Temple and Schur bounds for Fe₃Cu as a butterfly

Sites 1, 3, 4 are Fe³⁺ (s = 5/2); site 2 is Cu²⁺ (s = 1/2). H = Σ J Sᵢ·Sⱼ over 5 bonds (model values, cm⁻¹):
J = 80 on 1–4
J = 60 on 1–3
J = 36 on 1–2
J = 22 on 2–3
J = 20 on 2–4
Bound E(S), the lowest energy of total spin S, and find the ground state's spin.

Bounds are rounded outwards (lower ones down, upper ones up), and the squared elements w and the terms of Schur's sum are rounded up. Errors and differences come from the printed numbers.

With S(…) summing spins, H is H₀ = 60 S₁·S(3,4) + 22 S(1,3,4)·S₂ plus V = 14 S₁·S₂ + 20 S₁·S₄ − 2 S₂·S₄. If S(3,4) and S(1,3,4) have spins a and b, H₀ has Kambe's levels ε = −30 a(a+1) + 19 b(b+1) + 11 S(S+1) − 270.75. Piece by piece,
  14 S₁·S(2,4) ≥ −14×(5/2)×(3 + 1) = −140
  6 S₁·S₄ ≥ −6×(5/2)×(5/2 + 1) = −52.5
  −2 S₂·S₄ ≥ −2×(1/2)×(5/2) = −2.5
Pairs in several pieces get their full J: 14 + 6 = 20 on 1–4. So V ≥ −140 − 52.5 − 2.5 = −195.

By Weyl, a sector's nth level is at least its nth ε − 195; ρ is this bound for n = 2. Its first Kambe state has ⟨H⟩ = η ≥ E, where each bond of V adds J × projection factors × the dot product of the groups it joins. V's squared elements w to other states follow from 6j symbols, and only nonzero ones are listed. Temple gives E ≥ η − Σw/(ρ − η) if η < ρ. The Schur complement gives E ≥ L if L < ρ and Σ w/(ε − 195 − L) ≤ η − L.

S = 2, 10 multiplets: (a, b) = (5, 5/2) at ε = −938.5, (4, 3/2) at −733.5, (4, 5/2) at −638.5, (3, 3/2) at −493.5, …
  η = −938.5 + 14×(−5/7)×(−7/4) + 20×(1/2)×(−15) − 2×(6/7)×(−7/4) = −1068, and ρ = −928.5.
  To (4, 3/2) at −733.5: w = 2²×11/18 < 2.445
  To (4, 5/2) at −638.5: w = (5×20 + 2)²×11/144 = 794.75
  Temple: E ≥ −1068 − 797.195/139.5 ≥ −1073.72.
  Schur: L = −1071.36 works, as 2.445/142.86 + 794.75/237.86 ≤ 0.018 + 3.342 = 3.36 ≤ 3.36.

S = 3, 11 multiplets: (a, b) = (5, 5/2) at ε = −872.5, (5, 7/2) at −739.5, (4, 5/2) at −572.5, (4, 7/2) at −439.5, …
  η = −872.5 + 14×(−5/7)×(5/4) + 20×(1/2)×(−15) − 2×(6/7)×(5/4) = −7260/7, between −1037.1429 and −1037.1428, and ρ = −934.5.
  To (5, 7/2) at −739.5: w = (2×14 + 2)²×45/98 < 413.27
  To (4, 5/2) at −572.5: w = (7×20 − 2)²×275/7056 < 742.22
  To (4, 7/2) at −439.5: w = 2²×5/882 < 0.022676
  Temple: E ≥ −1037.1429 − 1155.512676/102.6428 ≥ −1048.41.
  Schur: L = −1043.62 works, as 413.27/109.12 + 742.22/276.12 + 0.022676/409.12 ≤ 3.7873 + 2.6881 + 0.0001 = 6.4755 ≤ 6.4771.

Diagonalization certifies −1070.44466 ≤ E(2) ≤ −1070.44465. Errors from that upper end, relative to η − E ≈ −1068 + 1070.44465 = 2.44465, with Schur and Ritz keeping the lowest Kambe states exactly:
  Weyl: ≥ −1133.5 (2579%)
  Temple: ≥ −1073.72 (134%)
  1 state: ≥ −1071.36 (37%), ≤ −1068 (100%)
  2 states: ≥ −1071.43 (40%), ≤ −1068.01 (99.6%)
  3 states: ≥ −1070.4527 (0.33%), ≤ −1070.411 (1.4%)
  5 states: ≥ −1070.44473 (<0.01%), ≤ −1070.44431 (0.014%)
Schur's bound holds at every size, but need not rise with it.
Second-order perturbation theory, −1068 − 2.445/205 − 794.75/300 ≈ −1070.66, is too low by 8.8% of η − E.

For other spins Weyl gives E(1) ≥ −972.5 from (4, 3/2), E(4) ≥ −846.5 from (5, 7/2), E(0) ≥ −811.5 from (3, 1/2), and no less for the rest. So S = 2 is lowest, by between −1043.62 + 1070.44465 = 26.82465 and −1037.1428 + 1070.44466 = 33.30186 cm⁻¹.